Raising a lower bound a few Pauli strings at a time: one Ge–H σ bond and one lone pair of germylene with its H2–Ge–H3 angle at 180°

Germylene (GeH₂, SMILES [GeH2]), with its H2–Ge–H3 angle set to 180°. Bond lengths in Å: Ge–H2 1.61. We keep 4 electrons in 3 atom-centred combinations of RHF/def2-SVP orbitals, and freeze the other 30. They are 1 = sp(Ge→H2), 2 = s(H2), 3 = p(Ge).

Let a_p and b_p remove an up and a down electron from orbital p, and E_pq = a_p†a_q + b_p†b_q. Then H = Σ h_pq E_pq + ½ Σ (pq|rs) (E_pq E_rs − δ_qr E_ps) is defined by these rounded integrals, with h_pq = h_qp and (pq|rs) = (qp|rs) = (rs|pq). Any others are set to zero. That can drop small repulsion integrals. With that and the rounding, this H is only a model of the active space. Energies are in millihartree.
h11 = −1442, h22 = −1361, h33 = −1144, h12 = −283
(11|11) = 489, (11|22) = 383, (11|33) = 344, (22|22) = 781, (22|33) = 258, (33|33) = 336
(12|12) = 8, (13|13) = 48, (23|23) = 3
(11|12) = 12, (22|12) = −3
(13|23) = 4

Number the spin orbitals so that c_p = a_p and c_(p+3) = b_p. The Jordan–Wigner transformation gives each a qubit, with c_j = Z_1⋯Z_(j−1)(X_j + iY_j)/2, so that its occupation is (1 − Z_j)/2. Then H is the average of this sum and its image under the exchange of up and down, j ↔ j + 3:
−2590 + 498.5 Z1 + 335 Z2 + 399.5 Z3 − 280.5 Y1Y2 − 280.5 X1X2 + 187.5 Z1Z2 + 148 Z1Z3 + 122.25 Z1Z4 + 191.5 Z1Z5 + 172 Z1Z6 + 127.5 Z2Z3 + 195.25 Z2Z5 + 129 Z2Z6 + 84 Z3Z6 − 6 Y1Y2Z4 − 6 X1X2Z4 + 2 Y1Y2Z3 + 1.5 Y1Y2Z5 + 2 X1X2Z3 + 1.5 X1X2Z5 + 2 Y1Y2Y4Y5 + 4 Y1Y2X4X5 + 2 X1X2X4X5 + 0.75 Y2Y3Y5Y6 + 1.5 Y2Y3X5X6 + 0.75 X2X3X5X6 + 2 Y1Z2Y3Y5Y6 + 2 Y1Z2Y3X5X6 + 2 X1Z2X3Y5Y6 + 2 X1Z2X3X5X6 + 12 Y1Z2Y3Y4Z5Y6 + 24 Y1Z2Y3X4Z5X6 + 12 X1Z2X3X4Z5X6

E₀ is the lowest energy of this finite-basis H for N↑ = 2 up and N↓ = 2 down electrons. ⟨H⟩ is linear in the moments, the expectation values of Pauli strings. As H is real, we can take the state to be real. Then strings with an odd number of Y's have moment zero, and so do those that change N↑ by an odd number. We also average the state over the exchange, so that images have the same moment. Minimizing ⟨H⟩ over all values of the moments that meet a chosen set of necessary conditions is a semidefinite program, and gives a lower bound (the moment or sum-of-squares hierarchy, or bootstrap).

The conditions that we impose are:
- Box bounds: every moment is within ±1.
- The square O†O has ⟨O†O⟩ ≥ 0 for every real combination O of the operators in a chosen basis, so that their moment matrix ⟨A†B⟩ is positive semidefinite. The basis can hold 1 and any string that is quadratic in the fermions: a single Z, or X or Y on each of two qubits with Z's between them, times i if it has one Y. The matrix has two blocks: mixed, for those that change N↑ by one, and same-spin, for the others. A moment enters the program when it first appears in H or in a condition, so a larger basis can bring new unknowns. So we test a candidate on the known part of its matrix, leaving out the operators whose products with it are new moments.
- Sum rules: ⟨(2N↑ − 4)P⟩ = ⟨(2N↓ − 4)P⟩ = 0 for every operator P that the basis can hold, where 2N↑ = 3 − Z1 − Z2 − Z3 and 2N↓ = 3 − Z4 − Z5 − Z6.

This H is small enough to diagonalize, so we do that first. To make a trial state, we take the main kets of the exact lowest state, and optimize and round their amplitudes. This trial state, which we don't normalize, gives an upper bound. Its kets give the qubits in order, with Z = 1 on 0 and Z = −1 on 1.
ψ = 50|011101⟩ + 50|101011⟩ + 45|101101⟩ + 36|011011⟩ − 2|110110⟩
Its energy is U ≈ −3667.930. By the gap we mean U minus the lower bound, and by a gain or loss a rise or fall of the lower bound. We also use E₀ to judge our progress and decide when to stop.

We start with these operators in the basis:
Block same-spin: 1, Z1, Z2, Z3, Z4, Z5, Z6
The bound is then −3905.3.

At each step we look for single operators or small groups that would rule out the current minimizer, and shortlist them, mainly by cheap estimates that use ψ. We try each candidate by solving again, and keep the one that raises the bound most per operator. Those that we show or work through are picked afterwards: the winner, and a sample that favours large gains and violations. Choices are made before rounding, and ties or very near ties are broken arbitrarily. Gains, losses and computed bounds follow from the rounded gaps, so a very small gain or loss shows as zero. Moments, matrix entries, weights and other diagnostics are each rounded from unrounded values, so they can disagree in the last digits, or show as zero when small. Numbers are computed in floating point unless they are called proved. Proved bounds are rounded outwards, and the windows between them come from the printed numbers. By the minimizer we mean the optimal moments, taken near their analytic centre if they aren't unique.

The dual solution is a certificate: it writes ⟨H⟩ as the bound plus nonnegative terms, such as weighted squares. A term's slack is its value in ψ, so the slacks add up to the gap and show where the bound, or ψ, falls short. In a tight certificate, an operator's square can therefore have a large weight only if the operator nearly annihilates ψ. A certificate's split into squares isn't unique, so squares that we quote in different places can come from different splits.

Step 1. The gap is 237.4. We try 22 candidates, and show 7.
(a) The minimizer has ⟨Y1Y2X4X5⟩ = −1 (0.99 in ψ; coefficient 4 in ⟨H⟩, counting every term with this moment), ⟨Z3Z6⟩ = −0.77 (1.00 in ψ), ⟨Y1Y2Z3⟩ = −1, ⟨Y1Y2Z6⟩ = −1, ⟨X1X2Z3⟩ = −1 and ⟨X1X2Z6⟩ = −1. For O = X1X2 + Y4Y5 + 0.9 Z3 + 0.9 Z6,
⟨O†O⟩ = 3.62 + 2⟨Y1Y2X4X5⟩ + 1.8⟨X1X2Z3⟩ + 1.8⟨X1X2Z6⟩ + 1.8⟨Y1Y2Z6⟩ + 1.8⟨Y1Y2Z3⟩ + 1.62⟨Z3Z6⟩ = 3.62 (diagonal) − 10.45 (cross terms) = −6.83, against 0.21 in ψ.
Adding X1X2 and Y4Y5 would constrain ⟨Y1Y2X4X5⟩, ⟨Y1Y2Z5⟩, ⟨X1X2Z5⟩, ⟨Y1Y2⟩ and 5 more, whose box-bound terms have slack 8 + 6 + 6 + 4 + 16 = 40. They gain 60.0, and separately they gain 43.4 and 43.4.
(b) The minimizer has ⟨Z2Z5⟩ = −0.94 (−0.20 in ψ) and ⟨Y1Y2⟩ = 1. For O = Z2 + 0.7 iY1X2 + 0.7 Z5,
⟨O†O⟩ = 1.98 − 1.4⟨Y1Y2⟩ + 1.4⟨Z2Z5⟩ = 1.98 − 1.40 − 1.32 = −0.74, against 0.34 in ψ.
Adding iY1X2 would constrain ⟨Y1Y2⟩ and ⟨X1X2⟩, whose box-bound terms have slack 4 + 4 = 8. It gains 145.6.
Gains from other candidates: Y1Y2 and Y4Y5 → 47.4; iY4X5 → 145.6; X4X5 → 43.4; iX4Y5 → 145.6; Y1Z2Z3Y4, iY1Z2Z3Z4X5 and iX2Z3Y4 → 8.0.
We keep iY1X2. To see why iY1X2 and Z2 go together, note that iY1X2|101101⟩ = −Z2|011101⟩. These kets have amplitudes 45 and 50 in ψ, so they cancel in iY1X2 + 0.9 Z2. Its square averages to 0.059 in ψ, against 1.0 for iY1X2 alone. The new certificate has iY1X2 in the square of iY1X2 + 0.64 Z2 − 0.39 Z1 + 0.29 Z5 + …, with weight 274, and its cross terms with iY1X2 supply −214 of the coefficient −280.5 of ⟨X1X2⟩ in ⟨H⟩.

Step 2. The gap is 91.8. We try 22 candidates, and show 10.
Terms with most slack, taking at most one from each block: 24(1 + ⟨Y1Z2Y3X4Z5X6⟩) has 24; 12(1 + ⟨Y1Z2Y3Y4Z5Y6⟩) has 12; 12(1 + ⟨X1Z2X3X4Z5X6⟩) has 12.
(a) The minimizer has ⟨Y1Y2X4X5⟩ = −1 (0.99 in ψ; coefficient 4 in ⟨H⟩), ⟨Y1Y2⟩ = 0.97 and ⟨X1X2⟩ = 0.97. For O = Y1Y2 + X4X5 − 1,
⟨O†O⟩ = 3 + 2⟨Y1Y2X4X5⟩ − 2⟨Y1Y2⟩ − 2⟨X1X2⟩ = 3.00 − 2.00 − 1.94 − 1.94 = −2.88, against 1.1 in ψ.
Adding Y1Y2 and X4X5 would constrain ⟨Y1Y2X4X5⟩, ⟨Y1Y2Z4⟩, ⟨X1X2Z4⟩, ⟨Y1Y2Z5⟩ and ⟨X1X2Z5⟩, whose box-bound terms have slack 8 + 7 + 7 + 2 + 2 = 26. They gain 24.3, and separately they gain 8.3 and 8.5.
(b) The minimizer has ⟨Y1Y2Y4Y5⟩ = −1 (0.99 in ψ; coefficient 2 in ⟨H⟩). For O = Y1Y2 + Y4Y5 − 1,
⟨O†O⟩ = 3 + 2⟨Y1Y2Y4Y5⟩ − 4⟨Y1Y2⟩ = 3.00 − 2.00 − 3.88 = −2.88, against 1.1 in ψ.
Adding Y1Y2 and Y4Y5 would constrain ⟨Y1Y2Z4⟩, ⟨Y1Y2Y4Y5⟩ and ⟨Y1Y2Z5⟩, whose box-bound terms have slack 7 + 4 + 2 = 13. They gain 12.4, and separately they gain 8.3 and 8.5.
Gains from other candidates: Y1Y2 → 8.3; Y1Y2, X1X2 and iY4X5 → 16.9; Y1Y2, X1X2 and X4X5 → 28.3; Y1Y2, Y4Y5 and X4X5 → 28.3; Y4Y5 → 8.5; X1Z2Z3X4, iX1Z2Z3Z4Y5 and iY2Z3X4 → 7.5; X1Z2Z3X4, iX1Z2Z3Z4Y5 and Y2Z3Z4Y5 → 7.5; iX1Z2Z3Z4Y5, iY2Z3X4 and Y2Z3Z4Y5 → 7.5.
We keep Y1Y2 and X4X5.

In tables, O combines the new operators, and perhaps some already in the basis, so that its square has a negative average at the minimizer.

Step 3. The gap is 67.5. We try 22 candidates, and show 7.
The off-diagonal moments that lower the minimizer's energy most, relative to ψ, are ⟨Y1Z2Y3X4Z5X6⟩ = −1 (−0.02 in ψ; coefficient 24 in ⟨H⟩), ⟨Y1Z2Y3Y4Z5Y6⟩ = −1 (−0.02 in ψ; coefficient 12 in ⟨H⟩) and ⟨X1Z2X3X4Z5X6⟩ = −1 (−0.02 in ψ; coefficient 12 in ⟨H⟩).
The minimizer has ⟨X1Z2X3Y5Y6⟩ = −1 (0.02 in ψ; coefficient 2 in ⟨H⟩), ⟨X1Z2X3X4Z5X6⟩ = −1 (−0.02 in ψ; coefficient 12 in ⟨H⟩) and ⟨X1X2Z3⟩ = −0.97. For O = X1Z2X3 + X4Z5X6 + Y5Y6,
⟨O†O⟩ = 3 + 2⟨X1Z2X3X4Z5X6⟩ + 2⟨X1Z2X3Y5Y6⟩ + 2⟨X1X2Z3⟩ = 3.00 − 2.00 − 2.00 − 1.94 = −2.94, against 1.1 in ψ.
Adding X1Z2X3, X4Z5X6 and Y5Y6 would bring in the new moments ⟨X1Z2X3Y4Y5⟩, ⟨Y1Y2Y5Y6⟩ and ⟨X1Z2X3X4X5⟩, and constrain ⟨X1Z2X3X4Z5X6⟩ and ⟨X1Z2X3Y5Y6⟩, whose box-bound terms have slack 12 + 2 = 14. They gain 3.9, though none of them helps alone.
Other candidates:
add | O | ⟨O†O⟩ | in ψ | gain
Y1Z2Y3, X4Z5X6, Y5Y6 | Y1Z2Y3 + X4Z5X6 + Y5Y6 | −2.9 | 1.1 | 4.0
X1X2 | X1X2 + X4X5 − 1 | −2.9 | 1.1 | 4.0
X2X3, Y4Z5Y6, X5X6 | X2X3 + Y4Z5Y6 + X5X6 | −2.9 | 1.1 | 1.5
Y4Y5 | Y1Y2 + Y4Y5 − 1 | −2.9 | 1.1 | 4.0
iY1Z2Z3X4, X2Z3X4, iX2Z3Z4Y5 | iY1Z2Z3X4 − X2Z3X4 + iX2Z3Z4Y5 | −2.9 | 1.1 | 3.8
X1Z2Z3Z4X5, Y2Z3Y4, iY2Z3Z4X5 | X1Z2Z3Z4X5 − Y2Z3Y4 − iY2Z3Z4X5 | −2.9 | 1.1 | 3.8
We keep X1X2. Note that X1X2|011101⟩ = Y1Y2|011101⟩. So this ket of ψ is annihilated by X1X2 − Y1Y2. Its square averages to 0.002 in ψ, against 1.0 for X1X2 alone. The new certificate has X1X2 in the square of iY1X2 + 0.58 Z2 − 0.44 Z1 − 0.4 X1X2 + 0.28 Y1Y2 − 0.04 X4X5 + …, with weight 67, and its cross terms with X1X2 supply all of the coefficient 2 of ⟨X1X2X4X5⟩ in ⟨H⟩.

Step 4. The gap is 63.5. We try 22 candidates, and show 7.
Terms with most slack: 24(1 + ⟨Y1Z2Y3X4Z5X6⟩) has 24; 12(1 + ⟨Y1Z2Y3Y4Z5Y6⟩) has 12; 12(1 + ⟨X1Z2X3X4Z5X6⟩) has 12.
(a) The minimizer has ⟨Y1Z2Y3X4Z5X6⟩ = −1 (−0.02 in ψ; coefficient 24 in ⟨H⟩) and ⟨Z3⟩ = −1. For O = Y1Z2Y3 + 0.7 iY1Z2X3 + 0.7 X4Z5X6,
⟨O†O⟩ = 1.98 + 1.4⟨Z3⟩ + 1.4⟨Y1Z2Y3X4Z5X6⟩ = 1.98 − 1.40 − 1.40 = −0.82, against 0.56 in ψ.
Adding iY1Z2X3, Y1Z2Y3 and X4Z5X6 would bring in the new moments ⟨X1Z2X3Y4Y5⟩, ⟨Y1Z2Y3X4X5⟩ and ⟨X1Z2X3X4X5⟩, and constrain ⟨Y1Z2Y3X4Z5X6⟩, whose box-bound term has slack 24. They gain 20.7, though none of them helps alone.
(b) The minimizer has ⟨Y1Y2Y4Y5⟩ = −1 (0.99 in ψ; coefficient 2 in ⟨H⟩) and ⟨Y1Y2⟩ = 0.97. For O = Y1Y2 + Y4Y5 − 1,
⟨O†O⟩ = 3 + 2⟨Y1Y2Y4Y5⟩ − 4⟨Y1Y2⟩ = 3.00 − 2.00 − 3.88 = −2.88, against 1.1 in ψ.
Adding Y4Y5 would constrain ⟨Y1Y2Y4Y5⟩, whose box-bound term has slack 4. It gains 3.8.
Gains from other candidates: X1Z2X3, Y4Z5Y6 and X5X6 → 3.9; Y2Y3, Y4Z5Y6 and X5X6 → 2.8; Y2Y3, X4Z5X6 and Y5Y6 → 1.5; iY1Z2Z3X4, Y1Z2Z3Z4Y5 and X2Z3X4 → 3.8; Y1Z2Z3Z4Y5, X2Z3X4 and iX2Z3Z4Y5 → 3.8.
We keep iY1Z2X3, Y1Z2Y3 and X4Z5X6. Note that iY1Z2X3|011101⟩ = −Y1Z2Y3|011101⟩. So this ket of ψ is annihilated by iY1Z2X3 + Y1Z2Y3. Its square averages to 0.002 in ψ, against 1.0 for iY1Z2X3 alone. The new certificate has iY1Z2X3 in the square of Y1Z2Y3 + 0.97 iY1Z2X3 + 0.24 X4Z5X6, with weight 50.

Step 5. The gap is 42.8. We try 23 candidates.
Off the diagonal, the energy is lowered most by ⟨Y1Z2Y3Y4Z5Y6⟩ = −1 (−0.02 in ψ; coefficient 12 in ⟨H⟩), ⟨X1Z2X3X4Z5X6⟩ = −1 (−0.02 in ψ; coefficient 12 in ⟨H⟩) and ⟨Y1Z2Y3X4Z5X6⟩ = −0.24 (−0.02 in ψ; coefficient 24 in ⟨H⟩).
As a check, we then solve for each operator not yet in block same-spin, with these gains: iX1Y2 → 1.5; X1Z2X3 → 3.3; iX1Z2Y3 → 0.0; iY2X3 → 0.0; Y2Y3 → 1.6; X2X3 → 2.2; iX2Y3 → 0.4; iY4X5 → 0.9; Y4Y5 → 4.6; iY4Z5X6 → 0.0; Y4Z5Y6 → 11.5; iX4Y5 → 1.0; iX4Z5Y6 → 0.0; iY5X6 → 0.0; Y5Y6 → 2.4; X5X6 → 1.9; iX5Y6 → 0.0.
The best of these is also the best of our candidates. We keep Y4Z5Y6. The new certificate has Y4Z5Y6 in the square of Y1Z2Y3 + 0.97 iY1Z2X3 + 0.23 X4Z5X6 + 0.12 Y4Z5Y6, with weight 51, and its cross terms with Y4Z5Y6 supply all of the coefficient 12 of ⟨Y1Z2Y3Y4Z5Y6⟩ in ⟨H⟩.

Step 6. The gap is 31.3. We try 23 candidates, and show 7.
Terms with most slack: 12(1 + ⟨X1Z2X3X4Z5X6⟩) has 12; 2.0(1 + ⟨Y1Y2Y4Y5⟩) has 4.0.
Off the diagonal, the energy is lowered most by ⟨X1Z2X3X4Z5X6⟩ = −1 (−0.02 in ψ; coefficient 12 in ⟨H⟩), ⟨Y1Z2Y3X4Z5X6⟩ = −0.22 (−0.02 in ψ; coefficient 24 in ⟨H⟩) and ⟨Y1Y2Y4Y5⟩ = −1 (0.99 in ψ; coefficient 2 in ⟨H⟩).
add | O | ⟨O†O⟩ | in ψ | gain
X1Z2X3, Y2Y3 | X1Z2X3 + Y2Y3 + X4Z5X6 | −2.9 | 1.1 | 8.7
X1Z2X3, Y2Y3, Y5Y6 | X1Z2X3 + Y2Y3 + X4Z5X6 + Y5Y6 | −7.8 | 0.13 | 9.0
X1Z2X3, Y2Y3, X5X6 | Y2Y3 + X5X6 + 0.8 X1Z2X3 + 0.8 Y4Z5Y6 | −5.3 | 0.18 | 14.6
X1Z2X3, X2X3, Y5Y6 | X4Z5X6 + Y5Y6 + 0.8 X1Z2X3 + 0.8 X2X3 | −5.0 | 1.3 | 14.4
X2X3, X5X6 | Y1Z2Y3 + X2X3 + X5X6 | −2.9 | 1.1 | 4.9
Y4Y5 | Y1Y2 + Y4Y5 − 1 | −2.8 | 1.1 | 4.7
Y1Z2Z3Z4Y5, X2Z3X4, iX2Z3Z4Y5 | Y1Z2Z3Z4Y5 − X2Z3X4 + iX2Z3Z4Y5 | −2.8 | 1.1 | 3.6
We keep X1Z2X3, Y2Y3 and X5X6.

Step 7. The gap is 16.67. We try 23 candidates, and show 9.
Terms with most slack: the square of Y1Z2Y3 + 0.93 iY1Z2X3 + 0.66 X1Z2X3 + 0.57 X4Z5X6 + … with weight 16 has 9.7; 2.0(1 + ⟨Y1Y2Y4Y5⟩) has 4.0.
(a) The minimizer has ⟨X1Z2X3X4Z5X6⟩ = −0.99 (−0.02 in ψ; coefficient 12 in ⟨H⟩) and ⟨X1X2⟩ = 0.97. For O = X1Z2X3 − 0.7 iY2X3 + 0.7 X4Z5X6,
⟨O†O⟩ = 1.98 − 1.4⟨X1X2⟩ + 1.4⟨X1Z2X3X4Z5X6⟩ = 1.98 − 1.36 − 1.39 = −0.77, against 0.59 in ψ.
Adding iY2X3 gains 6.57.
(b) The minimizer has ⟨Y1Y2Y4Y5⟩ = −1 (0.99 in ψ; coefficient 2 in ⟨H⟩) and ⟨Y1Y2⟩ = 0.97. For O = iY1Z2Z3X4 + Y1Z2Z3Z4Y5 − X2Z3X4,
⟨O†O⟩ = 3 − 4⟨Y1Y2⟩ + 2⟨Y1Y2Y4Y5⟩ = 3.00 − 3.88 − 2.00 = −2.88, against 1.1 in ψ.
Adding iY1Z2Z3X4, Y1Z2Z3Z4Y5 and X2Z3X4 gains 3.74.
Gains from other candidates: X2X3 → 0.69; Y4Y5 → 4.08; iX4Z5Y6 → 6.16; iY5X6 → 5.97; Y5Y6 → 0.08; iX5Y6 → 0.76; iX1Z2Z3Y4, iY3Z4Z5X6 and X3Z4Z5X6 → 4.76.
We keep iY2X3. Note that iY2X3|101101⟩ = X1Z2X3|011101⟩. These kets have amplitudes 45 and 50 in ψ, so they cancel in iY2X3 − 0.9 X1Z2X3. Its square averages to 0.059 in ψ, against 1.0 for iY2X3 alone. The new certificate has iY2X3 in the square of Y1Z2Y3 + 0.89 iY1Z2X3 + 0.86 X1Z2X3 − 0.81 iY2X3 + …, with weight 20.

Step 8. The gap is 10.10. We try 22 candidates, and show 9.
Terms with most slack: 2.0(1 + ⟨Y1Y2Y4Y5⟩) has 4.0; the square of Y1Z2Y3 + 0.9 X1Z2X3 + 0.89 iY1Z2X3 − 0.73 iY2X3 + … with weight 22 has 3.1.
(a) The minimizer has ⟨Y2Y3Y5Y6⟩ = −1 (−0.02 in ψ; coefficient 0.75 in ⟨H⟩), ⟨X1X2Z3⟩ = −0.96 and ⟨X1Z2X3Y5Y6⟩ = −0.07. For O = Y2Y3 + 0.7 X1Z2X3 + 0.7 Y5Y6,
⟨O†O⟩ = 1.98 + 1.4⟨X1X2Z3⟩ + 1.4⟨Y2Y3Y5Y6⟩ + 0.98⟨X1Z2X3Y5Y6⟩ = 1.98 − 1.34 − 1.40 − 0.07 = −0.83, against 0.61 in ψ.
Adding Y5Y6 would bring in the new moment ⟨Y1Y2Y5Y6⟩, and constrain ⟨Y2Y3Y5Y6⟩, whose box-bound term has slack 0.7. It gains 1.73.
(b) The minimizer has ⟨Y1Y2Y4Y5⟩ = −1 (0.99 in ψ; coefficient 2 in ⟨H⟩) and ⟨Y1Y2⟩ = 0.96. For O = Y1Y2 + Y4Y5 − 1,
⟨O†O⟩ = 3 + 2⟨Y1Y2Y4Y5⟩ − 4⟨Y1Y2⟩ = 3.00 − 2.00 − 3.84 = −2.84, against 1.1 in ψ.
Adding Y4Y5 would bring in the new moment ⟨Y1Y2Y5Y6⟩, and constrain ⟨Y1Y2Y4Y5⟩, whose box-bound term has slack 4.0. It gains 4.36.
Gains from other candidates: X2X3 → 0.74; iX4Z5Y6 → 0.35; iY5X6 → 0.38; iY1Z2Z3X4, Y1Z2Z3Z4Y5 and iX2Z3Z4Y5 → 3.67; iY1Z2Z3X4, X2Z3X4 and iX2Z3Z4Y5 → 3.67; Y1Z2Z3Z4Y5, X2Z3X4 and iX2Z3Z4Y5 → 3.67; iY2Z3Z4X5, Y3Z4Z5Y6 and iX3Z4Z5Y6 → 0.59.
We keep Y4Y5. Note that Y4Y5|011101⟩ = X4X5|011101⟩. So this ket of ψ is annihilated by Y4Y5 − X4X5. Its square averages to 0.002 in ψ, against 1.0 for Y4Y5 alone. The new certificate has Y4Y5 in the square of Z2 + 0.88 iY1X2 + 0.66 Z5 + 0.39 X4X5 − 0.38 Y4Y5 − 0.06 Y1Y2 + …, with weight 42, and its cross terms with Y4Y5 supply all of the coefficient 2 of ⟨Y1Y2Y4Y5⟩ in ⟨H⟩.

Step 9. The gap is 5.74. We try 22 candidates, and show 8.
Terms with most slack: the square of Y1Z2Y3 + 0.91 iY1Z2X3 + 0.83 X1Z2X3 − 0.67 iY2X3 + … with weight 28 has 2.7; 0.75(1 + ⟨Y2Y3Y5Y6⟩) has 0.7.
(a) The minimizer has ⟨Y2Y3Y5Y6⟩ = −1 (−0.02 in ψ; coefficient 0.75 in ⟨H⟩) and ⟨Z3⟩ = −0.99. For O = Y2Y3 + 0.7 iY2X3 + 0.7 Y5Y6,
⟨O†O⟩ = 1.98 + 1.4⟨Z3⟩ + 1.4⟨Y2Y3Y5Y6⟩ = 1.98 − 1.39 − 1.40 = −0.81, against 0.55 in ψ.
Adding Y5Y6 gains 1.90.
(b) For O = Y2Z3Z4Z5Y6 + 0.7 iY2Z3Z4Z5X6 − 0.7 X3Z4X5,
⟨O†O⟩ = 1.98 + 1.4⟨Z3⟩ + 1.4⟨Y2Y3Y5Y6⟩ = 1.98 − 1.39 − 1.40 = −0.81, against 0.55 in ψ.
Adding iY2Z3Z4Z5X6, Y2Z3Z4Z5Y6 and X3Z4X5 gains 0.63.
Gains from other candidates: X2X3 → 0.69; iY5X6 → 0.54; iY1Z2Z3Z4Z5X6, X2Z3Z4Z5X6 and Y3Z4Y5 → 0.54; iX1Z2Z3Z4Z5Y6, Y2Z3Z4Z5Y6 and X3Z4X5 → 0.54; X2Z3Z4Z5X6, iX2Z3Z4Z5Y6 and Y3Z4Y5 → 0.63; X2Z3Z4Z5X6, Y3Z4Y5 and iX3Z4Y5 → 0.63.
We keep Y5Y6. The new certificate has Y5Y6 in the square of Y1Z2Y3 + 0.96 X1Z2X3 + 0.94 X4Z5X6 + 0.72 Y5Y6 + 0.09 Y2Y3 + …, with weight 5.8, and its cross terms with Y5Y6 supply all of the coefficient 0.75 of ⟨Y2Y3Y5Y6⟩ in ⟨H⟩.

If a square averages to −v at the minimizer, forcing it up to zero should raise the bound by about kv²/2, where k is its stiffness. A new operator often gains more than that, since it allows other squares too. One extra solve gives the stiffness of every square: 1/k = gᵀ(∇²Φ)⁻¹g, where g is the gradient of that average with respect to the independent moments, and Φ = −μ Σ log det is the interior-point solver's barrier, summed over the blocks and scalar inequalities, at the central path's point with μ = gap/200. These estimates can be a poor guide, so we leave them out at steps where box bounds account for much of the gap, and out of a step's table, or its set of worked examples, if that has an estimate far above the gap.

Step 10. The gap is 3.84. We try 22 candidates, and show 7.
Terms with most slack: the square of iY2X3 − 0.9 Y1Z2Y3 − 0.84 iY1Z2X3 + 0.58 Y2Y3 + … with weight 26 has 1.4; 0.75(1 + ⟨X2X3X5X6⟩) has 0.7.
(a) The minimizer has ⟨X2X3X5X6⟩ = −1 (−0.02 in ψ; coefficient 0.75 in ⟨H⟩) and ⟨Z3⟩ = −0.98. For O = X2Z3Z4Z5X6 − 0.7 iX2Z3Z4Z5Y6 − 0.7 Y3Z4Y5,
⟨O†O⟩ = 1.98 + 1.4⟨Z3⟩ + 1.4⟨X2X3X5X6⟩ = 1.98 − 1.37 − 1.40 = −0.79, against 0.55 in ψ.
Adding X2Z3Z4Z5X6, iX2Z3Z4Z5Y6 and Y3Z4Y5 would give the enlarged matrix the lowest eigenvalue −0.40, whose eigenvector's square has stiffness 59, which suggests a gain of 4.7, except that a gain can't exceed the gap. They gain 0.62.
(b) The minimizer has ⟨Y1Y2⟩ = 0.96. For O = X2X3 − 0.7 iY1Z2X3 + 0.7 X5X6,
⟨O†O⟩ = 1.98 − 1.4⟨Y1Y2⟩ + 1.4⟨X2X3X5X6⟩ = 1.98 − 1.34 − 1.40 = −0.76, against 0.59 in ψ.
Adding X2X3 would give eigenvalue −0.64 and stiffness 32, so we expect 6.6, except that a gain can't exceed the gap. It gains 0.71.
Gains from other candidates: iX1Z2Y3 → 0.16; iY1Z2Z3Z4Z5X6, X2Z3Z4Z5X6 and Y3Z4Y5 → 0.54; X2Z3X4, iX2Z3Z4Y5 and iY3Z4Z5X6 → 0.54; iX2Z3Z4Y5, iY3Z4Z5X6 and Y3Z4Z5Y6 → 0.62; iX2Z3Z4Y5, iY3Z4Z5X6 and X3Z4Z5X6 → 0.62.
We keep X2X3. The new certificate has X2X3 in the square of Y1Z2Y3 + 0.79 X4Z5X6 + 0.78 X1Z2X3 + 0.57 X5X6 + 0.56 X2X3 + …, with weight 1.2, and its cross terms with X2X3 supply all of the coefficient 0.75 of ⟨X2X3X5X6⟩ in ⟨H⟩.

Step 11. The gap is 3.13. We try 14 candidates, and show 10.
Off the diagonal, the energy is lowered most by ⟨X1Z2X3X4Z5X6⟩ = −0.19 (−0.02 in ψ; coefficient 12 in ⟨H⟩), ⟨Y1Z2Y3Y4Z5Y6⟩ = −0.16 (−0.02 in ψ; coefficient 12 in ⟨H⟩), ⟨Y1Y2X4X5⟩ = 0.87 (0.99 in ψ; coefficient 4 in ⟨H⟩) and ⟨Y1Y2Y4Y5⟩ = 0.85 (0.99 in ψ; coefficient 2 in ⟨H⟩).
add | lowest eigenvector of the enlarged matrix | eigenvalue −v | eigenvector's square in ψ | k | kv²/2 | gain
iX1Y2 | 0.5 iX1Y2 + 0.4 Y1Y2 + 0.4 Y4Y5 − 0.3 X4X5 + … | −0.011 | 0.0008 | 4900 | 0.30 | 0.49
iX1Z2Y3 | 0.6 X1Z2X3 − 0.5 iX1Z2Y3 + 0.3 X4Z5X6 − 0.3 iY2X3 + … | −0.021 | 0.019 | 55 | 0.01 | 0.09
iX2Y3 | 0.6 X2X3 − 0.5 iX2Y3 + 0.3 X5X6 − 0.3 iY1Z2X3 + … | −0.020 | 0.019 | 54 | 0.01 | 0.02
iX4Y5 | 0.5 iX4Y5 + 0.4 Y4Y5 − 0.4 X4X5 + 0.4 Y1Y2 + … | −0.011 | 0.0007 | 5100 | 0.31 | 0.49
iX4Z5Y6 | 0.6 X4Z5X6 − 0.5 iX4Z5Y6 + 0.4 X1Z2X3 + 0.3 Y2Y3 + … | −0.015 | 0.016 | 320 | 0.04 | 0.08
iX5Y6 | 0.6 X5X6 − 0.5 iX5Y6 + 0.4 X2X3 + 0.3 Y1Z2Y3 + … | −0.016 | 0.016 | 130 | 0.02 | 0.02
iX1Z2Z3Y4, iY3Z4Z5X6, Y3Z4Z5Y6 | 0.7 iY3Z4Z5X6 + 0.7 Y3Z4Z5Y6 + 0.1 iX1Z2Z3Y4 | −0.0031 | 0.017 | 130 | <0.01 | 0.00
iX1Z2Z3Y4, iY3Z4Z5X6, X3Z4Z5X6 | 0.7 iY3Z4Z5X6 − 0.7 X3Z4Z5X6 + 0.1 iX1Z2Z3Y4 | −0.0031 | 0.017 | 130 | <0.01 | 0.00
X2Z3Z4Z5X6, iX2Z3Z4Z5Y6, Y3Z4Y5 | 0.7 X2Z3Z4Z5X6 − 0.7 iX2Z3Z4Z5Y6 − 0.1 Y3Z4Y5 | −0.0041 | 0.017 | 150 | <0.01 | 0.00
X2Z3Z4Z5X6, Y3Z4Y5, iX3Z4Y5 | 0.7 Y3Z4Y5 + 0.7 iX3Z4Y5 − 0.1 X2Z3Z4Z5X6 | −0.0041 | 0.017 | 150 | <0.01 | 0.00
We keep iX1Y2.

Step 12. The gap is 2.638. We try 12 candidates, and show 7.
Terms with most slack: the square of Y1Z2Y3 − 0.99 iY2X3 + 0.92 iY1Z2X3 − 0.59 Y2Y3 + … with weight 28 has 1.0.
(a) The minimizer has ⟨X1Z2X3X4Z5X6⟩ = −0.164 (−0.02 in ψ; coefficient 12 in ⟨H⟩), ⟨Z3⟩ = −0.992, ⟨X1X2Z3⟩ = −0.963 and ⟨X1Z2X3Y5Y6⟩ = 0.112. For O = X1Z2X3 − iX1Z2Y3 + 0.6 X4Z5X6 + 0.4 Y5Y6,
⟨O†O⟩ = 2.52 + 2⟨Z3⟩ + 1.2⟨X1Z2X3X4Z5X6⟩ + 0.8⟨X1Z2X3Y5Y6⟩ + 0.48⟨X1X2Z3⟩ = 2.520 − 1.984 − 0.197 + 0.090 − 0.462 = −0.033, against 0.053 in ψ.
Adding iX1Z2Y3 would give eigenvalue −0.020 and stiffness 180, so we expect 0.036. It gains 0.199.
(b) The minimizer has ⟨X2X3X5X6⟩ = −0.166 (−0.02 in ψ; coefficient 0.75 in ⟨H⟩) and ⟨Z3⟩ = −0.9916. For O = Y3Z4Y5 + iX3Z4Y5 − 0.2 X2Z3Z4Z5X6,
⟨O†O⟩ = 2.04 + 2⟨Z3⟩ + 0.4⟨X2X3X5X6⟩ = 2.0400 − 1.9832 − 0.0664 = −0.0096, against 0.033 in ψ.
Adding X2Z3Z4Z5X6, Y3Z4Y5 and iX3Z4Y5 would give eigenvalue −0.0054 and stiffness 270, so we expect 0.004. They gain 0.000.
Gains from other candidates: iX2Y3 → 0.016; iX4Z5Y6 → 0.186; iX1Z2Z3Y4, iY3Z4Z5X6 and Y3Z4Z5Y6 → 0.000; iX2Z3Z4Y5, iY3Z4Z5X6 and Y3Z4Z5Y6 → 0.000; X2Z3Z4Z5X6, iX2Z3Z4Z5Y6 and Y3Z4Y5 → 0.000.
We keep iX1Z2Y3.

Step 13. The gap is 2.439. We try 2 candidates.
Gains from some candidates: iX2Y3 → 0.086; iX5Y6 → 0.021.
A larger group can help where its members can't. So when progress is slow, we may also add many of a block's operators at once, and repeatedly drop those that the certificate needs least. Of the groups along the way that are small enough for one step (never over 14) and keep over 15% of the gain that the pruning starts with, we take the one that gains most per operator. Blocks that lack fewer than four operators are left out. A dash means that the operators added gain too little to be worth pruning, or that pruning left no such group.
block | missing operators | gain from all | group left by pruning | its gain | per operator
same-spin | 7 | 0.086 | – | – | –
mixed | 36 | 2.423 | iY1Z2Z3X4, iY1Z2Z3Z4X5, iX1Z2Z3Y4, X1Z2Z3Z4X5, Y2Z3Y4, X2Z3Z4X5, iY3Z4Z5X6, Y3Z4Z5Y6, X3Z4Z5X6 | 1.754 | 0.195
We keep iY1Z2Z3X4, iY1Z2Z3Z4X5, iX1Z2Z3Y4, X1Z2Z3Z4X5, Y2Z3Y4, X2Z3Z4X5, iY3Z4Z5X6, Y3Z4Z5Y6 and X3Z4Z5X6.

With 26 operators added, the bound is −3668.615 and the gap is 0.685. We stop here to keep the program small.

Gains from completing one block: same-spin → 0.588; mixed → 0.669.
Putting every allowed operator into the basis would leave a gap of 0.016.

To see which of the first 12 choices still matter, we take each out of the final basis in turn:
operators | gain when added | loss if removed now
iY1X2 | 145.6 | 1.388
Y1Y2, X4X5 | 24.3 | 4.94
X1X2 | 4.0 | 0.917
iY1Z2X3, Y1Z2Y3, X4Z5X6 | 20.7 | 13.32
Y4Z5Y6 | 11.5 | 12.17
X1Z2X3, Y2Y3, X5X6 | 14.6 | 2.52
iY2X3 | 6.57 | 0.368
Y4Y5 | 4.36 | 3.96
Y5Y6 | 1.90 | 1.427
X2X3 | 0.71 | 0.714
iX1Y2 | 0.49 | 0.359
iX1Z2Y3 | 0.199 | 0.326

The sum-of-squares certificate for the conditions that we chose, rounded to rational numbers and verified in exact arithmetic, proves E₀ ≥ −3668.616. These are some of its main squares:
weight | operator | slack
222 | iY1X2 − 0.62 X1X2 + 0.6 Z2 − 0.41 Z1 + … | 0.07
98 | iY3Z4Z5X6 − 0.52 X3Z4Z5X6 + 0.48 Y3Z4Z5Y6 + 0.16 Y2Z3Y4 + … | 0.33
55 | iX1Z2Z3Y4 + 0.62 Y2Z3Y4 − 0.34 X1Z2Z3Z4X5 − 0.27 iY1Z2Z3Z4X5 + … | 0.04
28 | X1Z2X3 − 0.97 iX1Z2Y3 − 0.75 iY2X3 − 0.72 Y2Y3 + … | 0.17
8.1 | Y2Y3 + 0.91 iY2X3 − 0.28 Y4Z5Y6 − 0.27 X5X6 + … | 0.07

With the trial state, we have proved −3668.616 ≤ E₀ ≤ −3667.930, a window of 0.686. Our earlier diagonalization gave E₀ ≈ −3667.946, so the lower bound is off by 0.670 and the upper by 0.016.